Magnetization steps of spins 1/2 on a polyhedron of 15 triangles and 3 pentagons

All 14 sites have spin s = 1/2. H = Σ J Sᵢ·Sⱼ over 30 bonds:
J = 1 on the path 1–2–…–14, 1–4, 1–10, 2–4, 2–13, 2–14, 3–6, 4–6, 4–10, 5–10, 6–8, 7–12, 7–14, 8–12, 9–11, 9–12, 11–13, 12–14
Bound the lowest energy E(S) of each total spin. With M the total Sᶻ, which M are provably the ground state's in H − hM?

Bounds on E(S) are rounded outwards (lower ones down, upper ones up), and the largest ε is rounded up. Gaps, steps and percentages come from the printed numbers.

The polarized state has E(7) = 30×0.25 = 7.5. A magnon Σ uᵢS⁻ᵢ lowers this by ε if εuᵢ = Σⱼ J sⱼ(uᵢ − uⱼ). Here Σⱼ J sⱼ is 1.5 on {1,3,5}, 2.5 on {2,6,10}, 3 on {4,12} and 2 on {7,8,9,11,13,14}, which leads to ε(ε − 3/2)²(ε − 3)²(ε − 7/2)(ε² − (9/2)ε + 5/2)(ε³ − (13/2)ε² + 13ε − 61/8)² = 0. The largest ε is the top root of ε² − (9/2)ε + 5/2, just under 3.8508. Magnons are bosons whose hard cores and SᶻSᶻ repulsion (J > 0) only raise the energy, so E(7 − k) ≥ 7.5 − 3.8508k, and ε is the saturation field.

For S = 3, split H − (30/11)M into solvable pieces, whose minima add up to a lower bound. S(A) sums the spins on the sites A, and a ⊗ b → c gives the sizes of two spins and of their sum. M′ is a piece's own M:
  (6/11) S₇·S₁₄ − (6/11)M′ is least at 1/2 ⊗ 1/2 → 0: (6/11)×(−3/4) − (6/11)×0 = −9/22; likewise S₈·S₉ and S₁₁·S₁₃
  (16/33) S₂·S(1,3) − (8/11)M′ is least at 1/2 ⊗ 1 → 1/2: (16/33)×(−1) − (8/11)×(1/2) = −28/33; likewise S₆·S(3,5) and S₁₀·S(1,5)
  (5/33) S₂·S(1,3,4,13,14) is least at 1/2 ⊗ 5/2 → 2: (5/33)×(−7/4) = −35/132; likewise S₆·S(3,4,5,7,8) and S₁₀·S(1,4,5,9,11)
  (3/11) S₄·S(1,3,5) − (6/11)M′ is least at 1/2 ⊗ 3/2 → 1: (3/11)×(−5/4) − (6/11)×1 = −39/44
  (4/33) S₄·S(2,6,10) is least at 1/2 ⊗ 3/2 → 1: (4/33)×(−5/4) = −5/33
  (13/33) S₁₂·S(7,8,9,11,13,14) is least at 1/2 ⊗ 3 → 5/2: (13/33)×(−2) = −26/33
  (2/11) S(1,2,4)² − (4/11)M′ is least at spin 1/2: (2/11)×(3/4) − (4/11)×(1/2) = −1/22; likewise S(1,4,10)², S(2,3,4)², S(3,4,6)², S(4,5,6)² and S(4,5,10)²
  (14/33) S(2,13,14)² − (14/11)M′ is least at spin 1/2: (14/33)×(3/4) − (14/11)×(1/2) = −7/22; likewise S(6,7,8)² and S(9,10,11)²
  (5/66) S(7,8,12)² − (5/22)M′ is least at spin 1/2: (5/66)×(3/4) − (5/22)×(1/2) = −5/88; likewise S(9,11,12)² and S(12,13,14)²
  (5/22) S(7,12,14)² − (15/22)M′ is least at spin 1/2: (5/22)×(3/4) − (15/22)×(1/2) = −15/88; likewise S(8,9,12)² and S(11,12,13)²
Bonds in several pieces get their full J: 16/33 + 4/11 + 5/33 = 1 on 1–2; 2×4/11 + 3/11 = 1 on 1–4; 2×4/11 + 5/33 + 4/33 = 1 on 2–4; 28/33 + 5/33 = 1 on 2–13, 7–8; 5/11 + 13/33 + 5/33 = 1 on 7–12; 6/11 + 5/11 = 1 on 7–14 (and bonds equivalent by symmetry). The pieces' fields total 2×8/11 + 6/11 + 2×4/11 = 30/11 on 1, 3, 5; 14/11 + 8/11 + 2×4/11 = 30/11 on 2, 6, 10; 6/11 + 6×4/11 = 30/11 on 4; 14/11 + 15/22 + 6/11 + 5/22 = 30/11 on 7, 8, 9, 11, 13, 14; 3×15/22 + 3×5/22 = 30/11 on 12. Subtract the squares' s(s+1) terms, 81/11. The sum is −3×9/22 − 3×28/33 − 3×35/132 − 39/44 − 5/33 − 26/33 − 6×1/22 − 3×7/22 − 3×5/88 − 3×15/88 − 81/11 = −47/3, so at M = S, E(S) ≥ −47/3 + (30/11)S.

A moment bound minimizes ⟨H⟩ requiring only ⟨O†O⟩ ≥ 0 for spin polynomials O of a given degree, and that S² acts as S(S+1) in the moments used. From degree 2 it also uses two facts about a sector's lowest state: ⟨[H, Sᵢ·Sⱼ×Sₖ]⟩ = 0, and ⟨[O, [H, O]]⟩ ≥ 0 for O = Σ c Sᵢ·Sⱼ. At S = 3 the sizes are 21 (<0.1 s) and 553 (1 s) moments. Certified bounds on E(S), with the pieces retuned for each S:
S | multiplets | magnons ≥ | pieces ≥ | degree 1 ≥ | degree 2 ≥ | trial ≤
6 | 13 | 3.649 | 3.269 | −5.231 | 3.646 | 3.650
5 | 77 | −0.202 | −0.851 | −8.250 | 0.050 | 0.123
4 | 273 | −4.053 | −4.382 | −10.080 | −2.732 | −2.609
3 | 637 | −7.904 | −7.485 | −11.098 | −5.003 | −4.943
2 | 1001 | −11.754 | −8.250 | −11.678 | −6.130 | −5.867
1 | 1001 | −15.605 | −8.250 | −11.797 | −6.816 | −6.516
0 | 429 | −19.456 | −8.250 | −11.155 | −7.024 | −6.874

Relative to the spectrum's width, about 7.5 + 6.874 = 14.374, the worst gaps to the trial energies are 88% for magnons (at S = 0), 18% for pieces (at S = 3), 62% for degree 1 (at S = 6) and 2.1% for degree 2 (at S = 1).

M = S is lowest wherever its trial energy − hS is below the lower bound − hS′ of every other spin S′. That proves these steps below saturation:
  M = 0 between h = 0 and −6.816 + 6.874 = 0.058
  M = 3 between h = −4.943 + 6.13 = 1.187 and −2.732 + 4.943 = 2.211
  M = 4 between h = −2.609 + 5.003 = 2.394 and 0.05 + 2.609 = 2.659
  M = 5 between h = 0.123 + 2.732 = 2.855 and 3.649 − 0.123 = 3.526
  M = 6 between h = 3.65 − 0.05 = 3.6 and 7.5 − 3.65 = 3.85
The widest of these, at 3/7 of the full M, spans 27% of the saturation field. The table leaves M = 1 and 2 undecided.